Does a stack of three dielectric layers reflect at every angle up to 90°?

An infinite stack of period 1 has thicknesses d = 0.3, 0.1 and 0.6 and permittivities ε = 20, 2.5 and 8. Let ν be the period over the vacuum wavelength, and λ = (2πν)². Light that has angle θ in vacuum obeys −(p u′)′ = λ w u, with p = 1 and w = ε − sin²θ for TE waves, or p = 1/ε and w = 1 − sin²θ/ε for TM waves. The first gap runs from ν₁ to ν₂. Is any frequency in it for both polarizations and all θ ≤ 90°?

Bounds are rounded outwards (lower ones down, upper ones up). Percentages come from the printed numbers.

As θ grows w falls, so by min–max every edge rises, and only ν₂ at 0° and ν₁ at 90° matter. At 0° the two polarizations have the same bands, so start there with TE. The edges are the two lowest antiperiodic eigenvalues λⱼ = 1/xⱼ, and by Hadamard's theorem the period's transfer matrix has (2 + tr T)/4 = Π(1 − λxⱼ). A layer with r = d/p, m = wd and φ² = λrm multiplies (u, pu′) by [[cos φ, r sin φ/φ], [−λm sin φ/φ, cos φ]]. The running product T is a power series with exact rational coefficients, shown here cut short and rounded:

through layer | r | m | T₁₁ | T₁₂ | T₂₁ | T₂₂
1 | 0.3 | 6 | 1 − 0.9λ + 0.135λ² | 0.3 − 0.09λ | −6λ + 1.8λ² | 1 − 0.9λ + 0.135λ²
2 | 0.1 | 0.25 | 1 − 1.5125λ + 0.32878λ² | 0.4 − 0.18417λ | −6.25λ + 2.1010λ² | 1 − 0.9875λ + 0.16909λ²
3 | 0.6 | 4.8 | 1 − 6.7025λ + 5.9130λ² | 1 − 1.6407λ | −11.05λ + 20.665λ² | 1 − 4.3475λ + 3.7423λ²

The full, unrounded product has
(2 + tr T)/4 ≈ 1 − 2.7625 λ + 2.41382 λ² − 0.837458 λ³ + 0.155071 λ⁴ − 0.0178150 λ⁵ + …

The xⱼ are the Green's operator's eigenvalues, all positive, and Newton's identities give its traces sₙ = Σ xⱼⁿ:
s₁ = Σr Σm/4 = 1×11.05/4 = 2.7625
s₂ ≈ 2.7625 s₁ − 2.41382 × 2 ≈ 2.80377
s₃ ≈ 2.7625 s₂ − 2.41382 s₁ + 0.837458 × 3 ≈ 3.58961
s₄ ≈ 2.7625 s₃ − 2.41382 s₂ + 0.837458 s₁ − 0.155071 × 4 ≈ 4.84170
s₅ ≈ 2.7625 s₄ − 2.41382 s₃ + 0.837458 s₂ − 0.155071 s₁ + 0.0178150 × 5 ≈ 6.71925

Since x₁ ≤ s₁, ν₁ ≥ 0.0957 (Lyapunov, Krein). The ratio sₙ/sₙ₋₁ bounds x₁ from below, being a weighted mean of the xⱼ. Likewise the roots of (s₃ − xs₂)(s₅ − xs₄) = (s₄ − xs₃)² are Ritz values, and bound x₁ and x₂ from below. From these s₂ to s₅, x² − 2.1160x + 0.98219 ≈ 0, so x₁ ≥ 1.4283 and x₂ ≥ 0.687. Each leaves less of s₅ for the other: x₁⁵ + x₂⁵ ≤ s₅, with x₂ ≤ x₁, gives x₁ ≤ 1.4571 and x₂ ≤ 0.951. The exact traces confirm all four. Without rounding, in terms of ν = 1/(2π√x), and ending at other traces, against a true gap of about 0.04317 (uncertified, from the roots of 2 + tr T):

last trace | ν₁ | ν₂ | share of the gap proved
1 | ≥ 0.0957 | ≥ 0.135 | none
2 | [0.122, 0.158] | ≥ 0.146 | none
3 | [0.128, 0.141] | ≥ 0.148 | 16.2%
4 | [0.1306, 0.1363] | [0.153, 0.321] | 38.7%
5 | [0.1318, 0.1332] | [0.163, 0.192] | 69.0%
6 | [0.13225, 0.13240] | [0.1724, 0.1777] | 92.7%
7 | [0.132306, 0.132318] | [0.17498, 0.17579] | 98.8%
8 | [0.1323102, 0.1323113] | [0.17540, 0.17553] | 99.8%
9 | [0.1323106, 0.1323108] | [0.175467, 0.175486] | 99.97%

For TM at 90°:

through layer | r | m | T₁₁ | T₁₂ | T₂₁ | T₂₂
1 | 6 | 0.285 | 1 − 0.855λ + 0.12184λ² | 6 − 1.71λ | −0.285λ + 0.081225λ² | 1 − 0.855λ + 0.12184λ²
2 | 0.25 | 0.06 | 1 − 0.93375λ + 0.14874λ² | 6.25 − 1.9694λ | −0.345λ + 0.13481λ² | 1 − 1.2225λ + 0.23176λ²
3 | 4.8 | 0.525 | 1 − 3.8498λ + 2.9325λ² | 11.05 − 17.728λ | −0.87λ + 1.2802λ² | 1 − 5.7638λ + 4.4488λ²

The full, unrounded product has
(2 + tr T)/4 ≈ 1 − 2.403375 λ + 1.84531 λ² − 0.565014 λ³ + 0.0925461 λ⁴ − 0.00942087 λ⁵ + …

s₁ = Σr Σm/4 = 11.05×0.87/4 = 2.403375
s₂ ≈ 2.403375 s₁ − 1.84531 × 2 ≈ 2.08559
s₃ ≈ 2.403375 s₂ − 1.84531 s₁ + 0.565014 × 3 ≈ 2.27252
s₄ ≈ 2.403375 s₃ − 1.84531 s₂ + 0.565014 s₁ − 0.0925461 × 4 ≈ 2.60091
s₅ ≈ 2.403375 s₄ − 1.84531 s₃ + 0.565014 s₂ − 0.0925461 s₁ + 0.00942087 × 5 ≈ 3.06053

From these s₂ to s₅, x² − 1.8163x + 0.73200 ≈ 0, so x₁ ≥ 1.2126 and x₂ ≥ 0.603. Then x₁ ≤ 1.2442 and x₂ ≤ 0.849. The exact traces confirm all four. Without rounding, in terms of ν = 1/(2π√x), and ending at other traces, against a true gap of about 0.04229:

last trace | ν₁ | ν₂ | share of the gap proved
1 | ≥ 0.102 | ≥ 0.145 | none
2 | [0.132, 0.171] | ≥ 0.157 | none
3 | [0.138, 0.153] | ≥ 0.159 | 14.2%
4 | [0.1412, 0.1480] | [0.163, 0.354] | 35.5%
5 | [0.1426, 0.1446] | [0.172, 0.205] | 64.8%
6 | [0.14327, 0.14348] | [0.1823, 0.1882] | 91.8%
7 | [0.143342, 0.143361] | [0.18511, 0.18599] | 98.7%
8 | [0.1433491, 0.1433508] | [0.18556, 0.18569] | 99.8%
9 | [0.1433497, 0.1433499] | [0.185628, 0.185647] | 99.97%

So ν₁ at 90° lies in [0.1433497, 0.1433499] for TM, and nine traces likewise put it in [0.13710, 0.13711] for TE, against [0.175467, 0.175486] for ν₂ at 0°. Hence 0.1433499 < ν < 0.175467 is in the gap throughout, which is 74% of the gap proved at 0°.